Bottom of the lowest band, from local energies, in a tetragonal lattice with space group P4̄2₁c

A particle in the infinite continuum has H = −∇² + V, where

V = C₁ − 0.8 C₂ − 0.8 C₃
C₁ = cos x cos z + cos y cos z
C₂ = cos x sin 2z − cos y sin 2z
C₃ = sin 2x sin y − sin x sin 2y

The coordinates are the phases bᵢ·r of the cell's reciprocal basis, so ∇² = ∂x² + ∂y² + 0.75∂z², with energies in units of ħ²b₁²/2m. Reciprocal vectors G = (h, j, l) have integer entries, and |G|² = h² + j² + 0.75l². Bound the least energy E₀, which is measured from V's mean.

Bounds are rounded outwards (lower ones down, upper ones up). Percentages come from the printed numbers.

Term by term V ≥ −(1×2 + 0.8×2 + 0.8×2) = −5.2, and subdividing the cell proves V ≥ v = −2.35. To improve on E₀ ≥ −2.35, write H = (∇ + ∇S)†·(∇ + ∇S) + ε, with S real and periodic. Here ε = V + ∇²S − |∇S|² is the local energy of exp(−S). The first term is nonnegative and annihilates exp(−S), so min ε ≤ E₀ ≤ max ε (Barta).

Build S from C₁, C₂ and C₃. Each symmetrized wave C below has −∇²C = tC, so its coefficient in ∇Cᵢ·∇Cⱼ is that in CᵢCⱼ times (tᵢ + tⱼ − t)/2.

wave | t | size at most
C₁ | 1.75 | 2
C₂ | 4 | 2
C₃ | 5 | 2
C₄ = cos x cos y | 2 | 1
C₅ = cos 2z | 3 | 1
C₆ = cos 2x + cos 2y | 4 | 2
C₇ = cos 2x sin z − cos 2y sin z | 4.75 | 2
C₈ = cos x cos y cos 2z | 5 | 1
C₉ = sin x sin y sin 2z | 5 | 1
C₁₀ = cos 2x cos 2z + cos 2y cos 2z | 7 | 2
C₁₁ = cos 3x cos y + cos x cos 3y | 10 | 2
C₁₂ = sin 3x sin y cos z − sin x sin 3y cos z | 10.75 | 2
C₁₃ = cos 2x sin 3z − cos 2y sin 3z | 10.75 | 2
C₁₄ = sin 2x sin 2y sin 2z | 11 | 1
C₁₅ = cos 4z | 12 | 1
C₁₆ = sin 3x sin y sin 2z + sin x sin 3y sin 2z | 13 | 2
C₁₇ = cos x cos y cos 4z | 14 | 1
C₁₈ = cos 4x + cos 4y | 16 | 2
C₁₉ = cos 2x cos 4z + cos 2y cos 4z | 16 | 2
C₂₀ = cos 3x cos 3y | 18 | 1
C₂₁ = cos 4x cos 2y + cos 2x cos 4y | 20 | 2

C₁² = 1/2 + C₄ + (1/2) C₅ + (1/4) C₆ + C₈ + (1/4) C₁₀, so |∇C₁|² = 7/8 + (3/4) C₄ + (1/8) C₅ − (1/16) C₆ − (3/4) C₈ − (7/16) C₁₀
C₁C₂ = (1/4) C₇ + (1/4) C₁₃, so ∇C₁·∇C₂ = (1/8) C₇ − (5/8) C₁₃
C₁C₃ = (1/2) C₁₂, so ∇C₁·∇C₃ = −C₁₂
C₂² = 1/2 − C₄ + (1/4) C₆ − (1/2) C₁₅ + C₁₇ − (1/4) C₁₉, so |∇C₂|² = 2 − 3 C₄ + (1/2) C₆ + C₁₅ − 3 C₁₇ + C₁₉
C₂C₃ = C₉ − C₁₄ + (1/2) C₁₆, so ∇C₂·∇C₃ = 2 C₉ + C₁₄ − C₁₆
C₃² = 1/2 − (1/2) C₄ − (1/4) C₆ + (1/2) C₁₁ − (1/4) C₁₈ − (1/2) C₂₀ + (1/4) C₂₁, so |∇C₃|² = 5/2 − 2 C₄ − (3/4) C₆ + (3/4) C₁₈ + 2 C₂₀ − (5/4) C₂₁

For S = s₁C₁ + s₂C₂ + s₃C₃, ε has mean −0.875 s₁² − 2 s₂² − 2.5 s₃², and its terms include C₁ times 1 − 1.75 s₁, C₂ times −0.8 − 4 s₂ and C₃ times −0.8 − 5 s₃.

The coefficients 4/7, −0.2 and −0.16 would make ∇²S cancel V. Tuned for a term-by-term estimate, S = 0.48 C₁ − 0.2 C₂ − 0.16 C₃ gives
ε = −0.3456 + 0.16 C₁ − 0.0016 C₄ − 0.0288 C₅ + 0.0136 C₆ + 0.024 C₇ + 0.1728 C₈ − 0.128 C₉ + 0.1008 C₁₀ − 0.1536 C₁₂ − 0.12 C₁₃ − 0.064 C₁₄ − 0.04 C₁₅ + 0.064 C₁₆ + 0.12 C₁₇ − 0.0192 C₁₈ − 0.04 C₁₉ − 0.0512 C₂₀ + 0.032 C₂₁.
The waves add up to at most 2.0608 in size, so E₀ ≥ −2.407, which is no better than v.

Tuned for the true minimum, S = 0.41 C₁ − 0.14 C₂ − 0.14 C₃ gives
ε = −0.2352875 + 0.2825 C₁ − 0.24 C₂ − 0.1 C₃ − 0.028075 C₄ − 0.0210125 C₅ + 0.01540625 C₆ + 0.01435 C₇ + 0.126075 C₈ − 0.0784 C₉ + 0.07354375 C₁₀ − 0.1148 C₁₂ − 0.07175 C₁₃ − 0.0392 C₁₄ − 0.0196 C₁₅ + 0.0392 C₁₆ + 0.0588 C₁₇ − 0.0147 C₁₈ − 0.0196 C₁₉ − 0.0392 C₂₀ + 0.0245 C₂₁.
Subdivision proves −0.667 ≤ ε ≤ 0.57 everywhere.

Since min ε is concave in S, it can be maximized numerically, and then proved by subdivision. The listed waves join S in order of their terms' sizes in the last ε above. The shortfall is measured from the upper end of −0.4029 ≤ E₀ ≤ −0.4028, which Ritz's method and a Schur complement give in 469 fully symmetric functions (the ground state is positive, so it has that symmetry).

waves in S | rounded coefficients of C₁, C₂, C₃ | E₀ ≥ | relative shortfall | time
C₁, C₂ and C₃ | 0.41, −0.14, −0.14 | −0.666 | 65% | 0.4 s
+ C₁₀, C₁₂ | 0.42, −0.14, −0.14 | −0.635 | 58% | 0.9 s
+ C₈, C₉, C₁₃ | 0.49, −0.17, −0.14 | −0.543 | 35% | 3.0 s
+ C₁₄, C₁₆, C₁₇, C₁₉, C₂₁ | 0.49, −0.18, −0.15 | −0.530 | 32% | 7.8 s
+ C₄, C₅, C₆, C₇, C₁₁, C₁₅, C₁₈, C₂₀ | 0.51, −0.18, −0.15 | −0.460 | 14% | 1.0 s
+ 21 more from the previous row's ε | 0.53, −0.19, −0.15 | −0.429 | 6.5% | 1.9 s

The dual of the first row minimizes the energy over densities subject only to the uncertainty relation ⟨−∇²⟩ ≥ (49/64) ⟨C₁⟩²/⟨7/8 + (3/4) C₄ + (1/8) C₅ − (1/16) C₆ − (3/4) C₈ − (7/16) C₁₀⟩ and those for other mixtures of C₁, C₂ and C₃. These means are uncertified:

mean of | relaxed density | ground state
C₁ | −0.78 | −0.54
C₂ | 0.13 | 0.15
C₃ | 0.20 | 0.12
−∇² | 0.38 | 0.35

Second-order perturbation theory gives −1²×(1/2)/1.75 − 0.8²×(1/2)/4 − 0.8²×(1/2)/5 ≈ −0.4297, which is provably too low, by about 6.7% of |E₀|.